Sums of squares for the gap of a spin-1 chain with a polarized valence bond

On an infinite chain with the spin-1 states |+⟩, |0⟩, |−⟩, Ω has amplitudes ⋯A(s₁)A(s₂)⋯, where
A(+) = [[0,2], [0,0]]
A(0) = [[2,0], [0,−3]]
A(−) = [[0,0], [−1,0]]
In H = Σhᵢ, each h projects 2 adjacent sites on the kernel of their density matrix in Ω. Bound the bulk gap Δ.

All bounds are rounded outwards (lower ones down, upper ones up). The percentage width comes from the printed bounds, as does the percentage after “at least”, which is rounded down.

The entries of A(s₁)A(s₂) give the 2-site states that occur in Ω:
(1,1): −2|+−⟩ + 4|00⟩
(1,2): −6|+0⟩ + 4|0+⟩
(2,1): 3|0−⟩ − 2|−0⟩
(2,2): 9|00⟩ − 2|−+⟩
They span 4 of 9 dimensions. Products of length 2 span all 2×2 matrices and 3 sites have exactly 4 zero-energy states. So on any longer stretch those differ only by their end indices, and Ω is the infinite chain's only one. The range of h, split into the parts P that it does not mix, is the orthogonal complement, spanned by these orthogonal vectors (squared norms in brackets):
P₁: φ₁ = |++⟩ (1)
P₂: φ₂ = |−−⟩ (1)
P₃: φ₃ = 2|+0⟩ + 3|0+⟩ (13)
P₄: φ₄ = 4|+−⟩ + 2|00⟩ + 9|−+⟩ (101)
P₅: φ₅ = 2|0−⟩ + 3|−0⟩ (13)

The transfer map E(X) = ΣA(s)XA(s)ᵀ is [[4,4], [1,9]] on X₁₁,X₂₂ and −6 on X₁₂ (likewise transposed). From (x + 6)²(x² − 13x + 32) = 0 its top eigenvalue is λ = (13 + √41)/2, with left eigenvector L = diag(1, 5.702) and right R = diag(1, 1.425). The next in modulus is −6, so the correlation length is 2.08.

Upper bound. Superpose, with phases zˣ = e^(ikx), the states in which site x has B in place of A, where B(+) = e₂₂, B(0) = e₂₁, B(−) = 0 in matrix units eᵢⱼ. A term of H feels only the copies with B under it, and each φ with N ≠ 0 contributes (from unrounded λ, L and R, here and below):
φ | N = ⟨φ|BA + zAB⟩ | tr(N†LNR)/‖φ‖²
φ₁ | 2ze₁₂ | 5.702
φ₃ | 4ze₁₁ − 9ze₂₂ | 51.87
φ₄ | −6ze₂₁ | 2.032
The sum 59.60, over λ²tr(LR) = 859.0, is the energy per site: 0.06938 at k = π. Copies 0,1,2,3 sites apart overlap by 0.156, −0.0966, 0.0597, −0.0369, and the Fourier sum of all overlaps is the squared norm per site, 0.6625. So Δ ≤ 0.105. The single mode Σₓe^(ikx)(Oₓ − ⟨O⟩)Ω with O = |0⟩⟨+| and k = π gives 0.126. Optimizing B on 1, 2, 3, 4, 5 sites (8, 24, 72, 216, 648 parameters, 1 s) gives Δ ≤ 0.1047, 0.1043, 0.1042, 0.1041, 0.1041 at k = π.

A short certificate, checked exactly, is M = {h₁,h₂} + ΣᵢΣ_P aᵢ(P) Pᵢ ≥ 0, where h = ΣP:
P | a₁, a₂ | 1 − Σa
P₁ | 0.5, 0.43 | 0.07
P₂ | 0.4, 0.53 | 0.07
P₃, P₄, P₅ | 0.45, 0.48 | 0.07
The anticommutators have total weight 1 at distance 1, as in H², and farther terms commute and have products ≥ 0. So the translates of M add up to at most H² − 0.07H, and Δ ≥ 0.07.

Lower bounds. Let εₘ be the least nonzero level of m consecutive terms with open ends. Terms more than 1 apart commute, so their products are ≥ 0, and ‖h‖ ≤ 1. Squaring the block and adding its translates, as Knabe did, then gives Δ ≥ (mεₘ − 1)/(m − 1). Gosset and Mozgunov's weights j(m + 1 − j) on the terms give (28/27)(ε₆ − 3/28) at m = 6. More flexibly, a semidefinite program makes Σᵢⱼhᵢhⱼ/(m − |i − j|) − γΣhᵢ/m + Y⊗1 − 1⊗Y ≥ 0 on the block, where Y acts on the excited states of m − 1 terms, within each class of strings that they connect. Over all translates Y cancels and only distant products are missing, so H² ≥ γH and Δ ≥ γ.
m | largest matrix | εₘ ≥ | Knabe | Gosset–Mozgunov | unknowns in Y | γ | seconds
2 | 7 | 7/13 | 1/13 | 1/13 | 5 | 0.0771 | 0.02
3 | 19 | 0.3541 | 0.0311 | 0.0751 | 59 | 0.0929 | 0.04
4 | 51 | 0.2655 | 0.0206 | 0.0779 | 525 | 0.0990 | 0.2
5 | 141 | 0.2167 | 0.0208 | 0.0807 | 4407 | 0.1017 | 18
6 | 393 | 0.1871 | 0.0245 | 0.0829 | – | not run | 0.3

What mattered at m = 4. Each version of that inequality is limited by a worst block state (uncertified), whose products at distance 0, 1, … add up to about the best γ, in units of its energy. With Y = 0 it has 14, 36, 36, 14% of its energy on successive terms (averaged over degenerate states), whereas Y forces equal shares.
version | % of its energy in the leading parts of h | products by distance | γ
Y = 0 | P₃: 32, P₅: 32, P₁: 17, P₂: 17, the rest: 2 | 1.0000, −0.9802, 0.0017, 0.0001 | 0.0215
no products beyond distance 1 | P₃: 41, P₅: 41, P₁: 7, P₂: 7, the rest: 4 | 1.0000, −0.9052 | 0.0948
full | P₃: 42, P₅: 42, P₁: 6, P₂: 6, the rest: 4 | 1.0000, −0.9027, 0.0015, 0.0003 | 0.0990
The best trial state puts 6, 6, 43, 3, 43% (100% in all before rounding) of its energy in P₁, P₂, P₃, P₄, P₅ (averaged over 2 degenerate ones).

So 0.1017 ≤ Δ ≤ 0.1041, a width of 2.3% of the upper bound. The level ε₆ exceeds Δ by at least 79%. A ring of 9 sites has gap 0.158 (uncertified), but these bounds are for the infinite chain.